Relaxation rate of a birth–death process with pairwise autocatalysis

A count n = 0, 1, 2, … rises by one at rate b(n) = 1 + 2n + 0.2n(n − 1) (inflow + division + pairwise autocatalysis) and falls by one at rate d(n) = 0.5n(n − 1) + 3 min(n, 2) (pairwise competition + service). Bound the generator's gap Δ, with no cut-off on n.

Bounds are rounded outwards (lower ones down, upper ones up), and the constant B in Hardy's inequality is rounded up. Percentages come from the printed bounds.

For any observable f, the differences f(n+1) − f(n) decay under a tridiagonal matrix whose row n is −d(n), a(n) = b(n) + d(n+1), −b(n+1). Constants drop out, so its lowest level is Δ. A positive trial vector with successive ratios v(n) gives Chen's Barta-type bound Δ ≥ inf κ(n), κ = a(n) − d(n)/v(n−1) − b(n+1)v(n).
With v = 1, κ = 0.6n − 2 for n ≥ 2, and runs 1, 1.6, −0.8, −0.2, 0.4, 1, …. Its least value is at n = 2, and gives no bound.

From π(n+1)/π(n) = b(n)/d(n+1), the equilibrium π runs 0.57, 0.19, 0.081, 0.049, 0.033, 0.024, 0.017, 0.012, 0.0082, 0.0055, 0.0036, 0.0023, …, with median 0. Hardy's inequality gives Δ ≥ 1/(4B), where B is the largest product of a tail's probability and the resistance Σ1/(πb) between it and the median. From the unrounded π, the largest is 0.1583 × 5.781 for n ≥ 3. So Δ ≥ 1/(4 × 0.916) ≥ 0.272.

To force κ ≥ x, take p(n) = b(n+1)v(n) from the pivots p(n) = a(n) − x − b(n)d(n)/p(n−1):
n | b | d | a | p at x = 0.87, rounded down | at 0.88, up
0 | 1 | 0 | 4 | 3.13 | 3.12
1 | 3 | 3 | 10 | 6.254 | 6.236
2 | 5.4 | 7 | 14.4 | 7.485 | 7.459
3 | 8.2 | 9 | 20.2 | 9.47 | 9.426
4 | 11.4 | 12 | 27.4 | 12.08 | 12.01
5 | 15 | 16 | 36 | 15.26 | 15.14
6 | 19 | 21 | 46 | 18.98 | 18.77
7 | 23.4 | 27 | 57.4 | 23.24 | 22.86
8 | 28.2 | 34 | 70.2 | 28.07 | 27.38
9 | 33.4 | 42 | 84.4 | 33.55 | 32.29
10 | 39 | 51 | 100 | 39.84 | 37.53
11 | 45 | 61 | 117 | 47.22 | 42.98
12 | 51.4 | 72 | 135.4 | 56.15 | 48.42
13 | 58.2 | 84 | 155.2 | 67.26 | 53.36
14 | 65.4 | 97 | 176.4 | – | 56.64
15 | 73 | 111 | 199 | – | 55.06
16 | 81 | 126 | 223 | – | 36.76
17 | 89.4 | 142 | 248.4 | – | −97.82
As p(13) ≥ b(14), continue with v = 1. Then κ(14 + j) − 0.87 ≥ 0.6j + 5.53 ≥ 0, so Δ ≥ 0.87. The pivot −97.82 shows that a finite block has a level at or below 0.88, so Δ ≤ 0.88.

The same two tests, with x optimized:
pivots kept | tail v | Δ ≥ | Δ ≤ | width over the best upper bound | seconds
4 | 1 | 0.366 | 1.72 | 154% | 0.03
7 | 1 | 0.599 | 1.13 | 61% | 0.02
11 | 1 | 0.845 | 0.922 | 8.8% | 0.03
15 | 1 | 0.8750 | 0.8836 | 0.98% | 0.03
19 | 1 | 0.87738 | 0.87817 | 0.090% | 0.03
22 | 1 | 0.877535 | 0.877655 | 0.014% | 0.04
26 | 1 | 0.877556 | 0.877566 | 0.0011% | 0.04

So 0.877556 ≤ Δ ≤ 0.877566, a width of 0.0011% of the upper bound. Hardy reaches 31% of that bound. The test function n has ⟨b⟩/Var n ≈ 4.20/4.20, about 1.14 times that bound (uncertified).